Casimir inequalities for the spin-(3/2, ½, ½, ½) Heisenberg chain of corner-sharing triangular bipyramids

Each cell n ∈ ℤ has spins aₙ, bₙ, cₙ and dₙ of lengths 3/2, ½, ½ and ½ (ħ = 1), and

H = Σₙ [−aₙ·bₙ − aₙ·cₙ − aₙ·dₙ − bₙ·aₙ₊₁ − cₙ·aₙ₊₁ − dₙ·aₙ₊₁ + bₙ·cₙ + bₙ·dₙ + cₙ·dₙ].

Bound the ground-state energy per cell, e, in exact rationals by adding angular momenta.

Averaged over n, let x = ⟨aₙ·bₙ + aₙ·cₙ + aₙ·dₙ + bₙ·aₙ₊₁ + cₙ·aₙ₊₁ + dₙ·aₙ₊₁⟩/6 and y = ⟨bₙ·cₙ + bₙ·dₙ + cₙ·dₙ⟩/3, so that e = −6x + 3y. A block here is two groups of spins, with one coupling inside each and one between them. The pairs in a group of total length A add up to [A(A + 1) − Σs(s + 1)]/2, and groups of lengths A ≥ B have a scalar product in [−B(A + 1), AB]. A block's lowest level, averaged over its images under the lattice's symmetries, is a linear inequality on the means, and a linear program combines these.

Single bonds give x ≤ 3/4 and y ≥ −3/4, so e ≥ −9/2 − 9/4 = −27/4 = −6.75.

Blocks of three spins:
- With b₁ + c₁ of length 0 or 1, −2 a₁·(b₁ + c₁) + 3 b₁·c₁ is at least 0 − 9/4 = −9/4 or −3 + 3/4 = −9/4, so −4x + 3y ≥ −9/4 (the last optimum had −21/4).
Then e = −2x + (−4x + 3y) ≥ −3/2 − 9/4 = −15/4 = −3.75. An optimal point is x = 3/4, y = 1/4.

From above, take products of blocks in which two groups at full length are coupled to their least total spin. The projection theorem gives the moments, and a bond between blocks has their product. Periods of 1 and 2 cells were searched.
- Single spins, repeated every cell: point a₁, b₁, c₁, d₁ up. Then x = 3/4 and y = 1/4, so e ≤ −15/4 = −3.75.

The bounds meet: e = −15/4 exactly, and the last trial state is a ground state. Every ground state has x = 3/4 and −4x + 3y = −9/4.

With coupling J on the y bonds, e = −6x + 3Jy. Other blocks then matter too:
- With b₁ + c₁ + d₁ of length ½ or 3/2, −a₁·(b₁ + c₁ + d₁) + b₁·c₁ + b₁·d₁ + c₁·d₁ is at least −3/4 − 3/4 = −3/2 or −9/4 + 3/4 = −3/2, so −x + y ≥ −1/2.
- (b₁ + c₁ + d₁)² ≥ 3/4 (spin ½ or more) puts its three pairs' sum at or above (3/4 − 3×3/4)/2, so y ≥ −1/4.

J | optimal x, y | e ≥
0 to 2 | 3/4, 1/4 | −9/2 + (3/4)J
2 to 4 | 1/4, −1/4 | −3/2 − (3/4)J

The trial state that gave −15/4 now has energy −9/2 + (3/4)J, so it is a ground state for 0 ≤ J ≤ 2.